Partition function of an Ising ferromagnet on a sawtooth ring of 7 triangles

Spins σ = ±1 on sites a to n have H = −ΣJσσ′ over 21 bonds.
J = 1: ab, ac, am, an, bc, cd, ce, de, ef, eg, fg, gh, gi, hi, ij, ik, jk, kl, km, lm, mn
Bound ln Z at kT = 2.

Bounds are rounded outwards (lower ones down, upper ones up), and the gaps between them come from the printed numbers.

As a trial state, keep only the tree ac, an, bc, cd, ce, eg, fg, gh, gi, ij, ik, kl, km. Correlations multiply along it, with t = tanh(1/2) = 0.4621, so the other bonds' J⟨σσ⟩ are: ab via c, t²; am via cegik, t⁶; de via c, t²; ef via g, t²; hi via g, t²; jk via i, t²; lm via k, t²; mn via kigeca, t⁷. Gibbs–Bogoliubov adds (6t² + t⁶ + t⁷)/T to 14 ln 2 + 13 ln cosh(1/2), so ln Z ≥ 11.913. Retuning the tree's correlations gives 12.373, with km moving most, to 0.82.

If a random tree contains each bond with probability ρ, then H is the mean of tree models with couplings J/ρ, and convexity bounds ln Z from above. With the two trees
am, bc, ce, de, ef, eg, gh, hi, ij, ik, kl, km, mn
ab, ac, an, cd, ce, ef, fg, gi, hi, ij, jk, km, lm
equally likely, ln Z ≤ 14 ln 2 + 8 ln cosh(1) + 5 ln cosh(1/2) ≤ 13.775. Over all 10,206 spanning trees, ρ is the effective resistance: 4/7 on ac, am, ce, eg, gi, ik, km; 9/14 on ab, an, bc, cd, de, ef, fg, gh, hi, ij, jk, kl, lm, mn. That gives 13.558.

Any n sites can hold Σρ ≤ n − 1, and within that limit the best ρ evens out |J|/ρ. The densest part is the whole graph, with Σ|J| = 21 for 13 tree bonds. So ln Z ≤ 14 ln 2 + 13 ln cosh(21/26) ≤ 13.551, whatever the signs.

Splitting Z by the relative signs of some spins merges them into one, which feels the sum of their fields. Each line bounds one branch's ln Z with its own best ρ, after any constant ΣJσσ′/T among the merged spins.
a = b: field 2c + m + n; 1/2 + 13 ln 2 + ln cosh(1) + 11 ln cosh(9/11) ≤ 13.2768
a = −b: field m + n; −1/2 + 13 ln 2 + 12 ln cosh(3/4) ≤ 11.6102
a = b = n: field 2c + 2m; 1 + 12 ln 2 + 2 ln cosh(1) + 9 ln cosh(5/6) ≤ 13.0041
a = b = −n: field 2c; 12 ln 2 + ln cosh(1) + 10 ln cosh(3/4) ≤ 11.3343
a = −b = n: field 2m; 12 ln 2 + ln cosh(1) + 10 ln cosh(3/4) ≤ 11.3343
a = −b = −n: field 0; −1 + 12 ln 2 + 10 ln cosh(3/4) ≤ 9.9005
a = b = n = c: field d + e + 2m; 2 + 11 ln 2 + ln cosh(1) + 9 ln cosh(5/6) ≤ 12.8772
a = b = n = −c: field −d − e + 2m; 11 ln 2 + ln cosh(1) + 9 ln cosh(5/6) ≤ 10.8772
a = b = −n = c: field d + e; 1 + 11 ln 2 + 10 ln cosh(3/4) ≤ 11.2073
a = b = −n = −c: field −d − e; −1 + 11 ln 2 + 10 ln cosh(3/4) ≤ 9.2073
a = −b = n = c: field d + e + 2m; 11 ln 2 + ln cosh(1) + 9 ln cosh(5/6) ≤ 10.8772
a = −b = n = −c: field −d − e + 2m; 11 ln 2 + ln cosh(1) + 9 ln cosh(5/6) ≤ 10.8772
a = −b = −n = c: field d + e; −1 + 11 ln 2 + 10 ln cosh(3/4) ≤ 9.2073
a = −b = −n = −c: field −d − e; −1 + 11 ln 2 + 10 ln cosh(3/4) ≤ 9.2073
The table sums Z over these branches and those of further splits, giving each its own retuned tree for the lower bound. The spins are picked greedily for the upper bound, in an untimed search. Gaps are relative to ln Z − 14 ln 2, which by enumeration is 3.214.
spins merged | ln Z ≥ | ln Z ≤ | gap | time
ab | 12.469 | 13.450 | 31% | 0.1 s
abn | 12.554 | 13.356 | 25% | 0.2 s
abnc | 12.542 | 13.391 | 26% | 0.4 s
abncd | 12.630 | 13.298 | 21% | 0.7 s
abncde | 12.640 | 13.333 | 22% | 1 s
abncdef | 12.708 | 13.242 | 17% | 2 s
abncdefg | 12.729 | 13.278 | 17% | 4 s

Of seven rings of 3 bonds, none is frustrated. Enumeration gives the levels −21 (×2), −17 (×14), −13 (×210), −9 (×910), … and ln Z = 12.918. Bethe's choice ρ = 1 gives 12.226, which the bounds already show to be too low. At other temperatures, without branching, ln Z is bounded as follows.
T | tree ≥ | exact | reweighted ≤
8 | 9.81 | 9.88 | 9.97
4 | 10.22 | 10.46 | 10.74
1 | 21.82 | 21.85 | 22.20
1/2 | 42.69 | 42.70 | 42.72